Free energy of the spin-½ XYZ model on the star (3.12.12) lattice at T = 12

The infinite star (3.12.12) lattice has sites A to F in each cell (x,y). The bonds are A–B, A–C, A–F(0,−1), B–C, B–E(−1,0), C–D, D–E, D–F, E–F and their translates, where a bare letter means cell 0. Each site has Pauli matrices X, Y, Z, and H is the sum of −XᵢXⱼ + 2 YᵢYⱼ − 4 ZᵢZⱼ over bonds. Bound f = −T ln tr e^(−H/T) per site.

Bounds are rounded outwards (lower ones down, upper ones up). Gaps and their scale Δ come from the printed numbers, and Δ is rounded up.

Cover the lattice with copies of a tile of N sites. The product of their Gibbs states gives Nf ≤ −T ln tr e^(−H_tile/T) + ⟨cut bonds⟩ (Gibbs–Bogoliubov). For a lower bound, put bonds related by H's symmetries in one class, and divide each coupling in the tile by the share of its class that the tiles keep. H is then the mean of that tiling's symmetric images, and as f is concave in H, Nf is at least the scaled tile's free energy.

The tile 1 = A, 2 = B, 3 = C, 4 = D, 5 = E, 6 = F has the trace e^(2.57) + e^(2.53) + e^(2.00) + e^(1.98) + e^(1.33) + … ≈ 113.776, and the cut bonds average zero, so f ≤ −9.4684. Scaling 3–4 by 3 makes the trace e^(3.43) + e^(3.29) + e^(2.46) + e^(2.32) + e^(2.32) + … ≈ 195.54, so f ≥ −10.5516.

Now order the sites by y, then x, then letter. Give each a shield, a few earlier sites, and let h be its bonds to earlier sites. By strong subadditivity, f is at least the mean over sites of ⟨h⟩ − T[S(site and shield) − S(shield)]. Each term alone is at least −T ln λmax(R), where R is e^(−h/T) traced over the site.
A has the earlier neighbour F(0,−1), and R = 2.1585. Its shield then grows by E(−1,0), F(1,−1), F(−1,0).
B has the earlier neighbours A, E(−1,0), and R has eigenvalues 2.000, 2.171, 2.522, 2.6092. Its shield then grows by F(1,−1), F(−1,0).
C has the earlier neighbours B, A, and R has eigenvalues 2.000, 2.171, 2.522, 2.6092. Its shield then grows by F(1,−1), F(−1,0).
D has the earlier neighbour C, and R = 2.1585. Its shield then grows by F(1,−1), F(−1,0), F(2,−1).
E has the earlier neighbour D, and R = 2.1585. Its shield then grows by F(1,−1), F(2,−1), F(−1,0).
F has the earlier neighbours E, D, and R has eigenvalues 2.000, 2.171, 2.522, 2.6092. Its shield then grows by F(−1,0), F(2,−1).
So −2 ln(2.1585 × 2.6092 × 2.6092 × 2.1585 × 2.1585 × 2.6092) gives f ≥ −10.38. The Markov entropy decomposition instead minimizes that mean over density matrices that agree wherever their images under H's symmetries overlap, with shields grown to k sites. Its gap to the best tiling's f ≤ −9.4684 is given relative to Δ = 1.47, the most that the best lower bound lets f lie below −T ln 2.
k | unknown averages | f ≥ | gap/Δ | time
1 | 9 | −9.9071 | 30% | 0.1 s
2 | 18 | −9.7842 | 21% | 0.09 s
3 | 168 | −9.7823 | 21% | 0.4 s
4 | 594 | −9.7782 | 21% | 1 s

These are some uncertified averages in the density matrices that attain those bounds, with a dash where none of them holds the sites.
average | k = 1 | k = 2 | k = 4
⟨XX⟩ on A, B | 0.129 | 0.131 | 0.130
⟨YY⟩ on A, B | −0.150 | −0.149 | −0.148
⟨ZZ⟩ on A, B | 0.433 | 0.414 | 0.410
⟨XX⟩ on A, F(0,−1) | 0.130 | 0.131 | 0.129
⟨YY⟩ on A, F(0,−1) | −0.175 | −0.184 | −0.182
⟨ZZ⟩ on A, F(0,−1) | 0.414 | 0.337 | 0.331
⟨ZZ⟩ on A, E(−1,0) | 0.790 | 0.143 | 0.130
⟨ZZ⟩ on F(0,−1), E(−1,0) | – | 0.083 | 0.042
⟨ZZ⟩ on D, F(1,−1) | – | 0.120 | 0.017

For comparison, the high-temperature series −T ln 2 − (63/4)T⁻¹ − 31T⁻² + (881/8)T⁻³ is no bound. It is set beside the bounds on f here.
T | k = 3 ≥ | tiles ≤ | series
48 | −33.613 | −33.537 | −33.612
24 | −17.340 | −17.188 | −17.338
12 | −9.783 | −9.468 | −9.782
6 | −7.037 | −6.380 | −7.135
3 | −6.647 | −5.506 | −6.695